A renormalized lower bound for the spin-½ Heisenberg J₁–J₂ chain

Each site n ∈ ℤ has a spin Sₙ of length ½ (ħ = 1), and

H = Σₙ [Sₙ·Sₙ₊₁ + 0.25 Sₙ·Sₙ₊₂].

Bound the ground-state energy per site, e, by consistent marginals that a matrix-product tensor compresses.

Bounds are rounded outwards (lower ones down, upper ones up). Gaps come from the printed numbers.

Turning every second spin by π about y makes the summand −SˣₙSˣₙ₊₁ + SʸₙSʸₙ₊₁ − SᶻₙSᶻₙ₊₁ + 0.25 (SˣₙSˣₙ₊₂ + SʸₙSʸₙ₊₂ + SᶻₙSᶻₙ₊₂), and all below is in that frame. Take the matrix-product state with A(↑) = [[6, −1], [−1, 0]] and A(↓) = [[2, 4], [4, 0]]. On the entries 11, 12, 22 of a symmetric M, its transfer map M → ΣAMAᵀ is [[40, 4, 17], [2, 17, 0], [17, 0, 0]], with leading eigenvalue 46.49. Contracting with the fixed point [[0.732, 0.050], [0.050, 0.268]] (shown rounded) on both sides gives ⟨SˣₙSˣₙ₊₁⟩ = 0.1583, ⟨SʸₙSʸₙ₊₁⟩ = −0.1368, ⟨SᶻₙSᶻₙ₊₁⟩ = 0.1298, ⟨SˣₙSˣₙ₊₂⟩ = 0.0792, ⟨SʸₙSʸₙ₊₂⟩ = 0.0500 and ⟨SᶻₙSᶻₙ₊₂⟩ = 0.0357, so e ≤ −0.3836. Bond dimension χ = 48 gives e ≤ −0.4005. The best product state found has −0.1875, which puts the correlation energy at about 0.2130. Gaps to −0.4005, in brackets below, are fractions of that.

Minimizing the energy over density matrices of a window whose left and right marginals agree gives e ≥ −0.438 on 3 sites (18%), −0.438 on 4 (18%), −0.418 on 5 (8.2%), −0.418 on 6 (8.2%), −0.4101 on 7 (4.5%) and −0.4101 on 8 (4.5%), the last in 7 s.

Beyond six sites, keep only ω = (1⊗W⊗1)ρ(1⊗W⊗1)ᵀ, of side 4χ², where W sends the inner spins to the product of their matrices: ↑↑ → [[37, −6], [−6, 1]], ↑↓ → [[8, 24], [−2, −4]], ↓↑ → [[8, −2], [24, −4]], ↓↓ → [[20, 8], [8, 16]], and so on. If R and L multiply in one more spin's matrix on the right and on the left, the next length's ω′ ⪰ 0 has tr_right ω′ = (1⊗R)ω(1⊗R)ᵀ and tr_left ω′ = (L⊗1)ω(L⊗1)ᵀ. The state is also averaged over the rotation by π about z and the rotation by π about x, which the six-site ρ must respect. The true state meets all these conditions whatever the tensor, so each entry below is a lower bound on e. A column ends when it stalls, closes the gap or reaches a preset length.

sites | side of ρ | the tensor above | a χ = 3 tensor with energy −0.3975 | a χ = 4 tensor with energy −0.3990
8 | 256 | −0.4101 (4.5%), 0.07 s | −0.4101 (4.5%), 0.2 s | −0.4101 (4.5%), 2 s
12 | 4096 | −0.4071 (3.1%), 0.1 s | −0.4049 (2.1%), 0.7 s | −0.4048 (2.0%), 8 s
16 | 65536 | −0.4069 (3.0%), 0.2 s | −0.4032 (1.3%), 1 s | −0.4031 (1.2%), 14 s
24 | 2²⁴ | −0.4068 (3.0%), 0.3 s | −0.4023 (0.85%), 2 s | −0.4019 (0.66%), 28 s
32 | 2³² | not run | −0.4021 (0.75%), 3 s | not run

Compression leaves a gap of 0.0014 at best in this table, 6.9 times smaller than the 0.0096 of eight full sites. A random χ = 2 tensor gives −0.4068 (3.0%) on 12 sites, which beats the tensor above there. Altogether −0.4019 ≤ e ≤ −0.4005. The lower bound comes from the table's entry for 24 sites and χ = 4, and the upper from the state with χ = 48, by separate certificates that are not printed.

uncertified mean, in the turned frame | optimum on 24 sites, χ = 4 | a trial state of large χ
SˣₙSˣₙ₊₁ | 0.1471 | 0.1464
SʸₙSʸₙ₊₁ | −0.1470 | −0.1464
SᶻₙSᶻₙ₊₁ | 0.1470 | 0.1464
SˣₙSˣₙ₊₂ | 0.0524 | 0.0516
SʸₙSʸₙ₊₂ | 0.0523 | 0.0516
SᶻₙSᶻₙ₊₂ | 0.0523 | 0.0516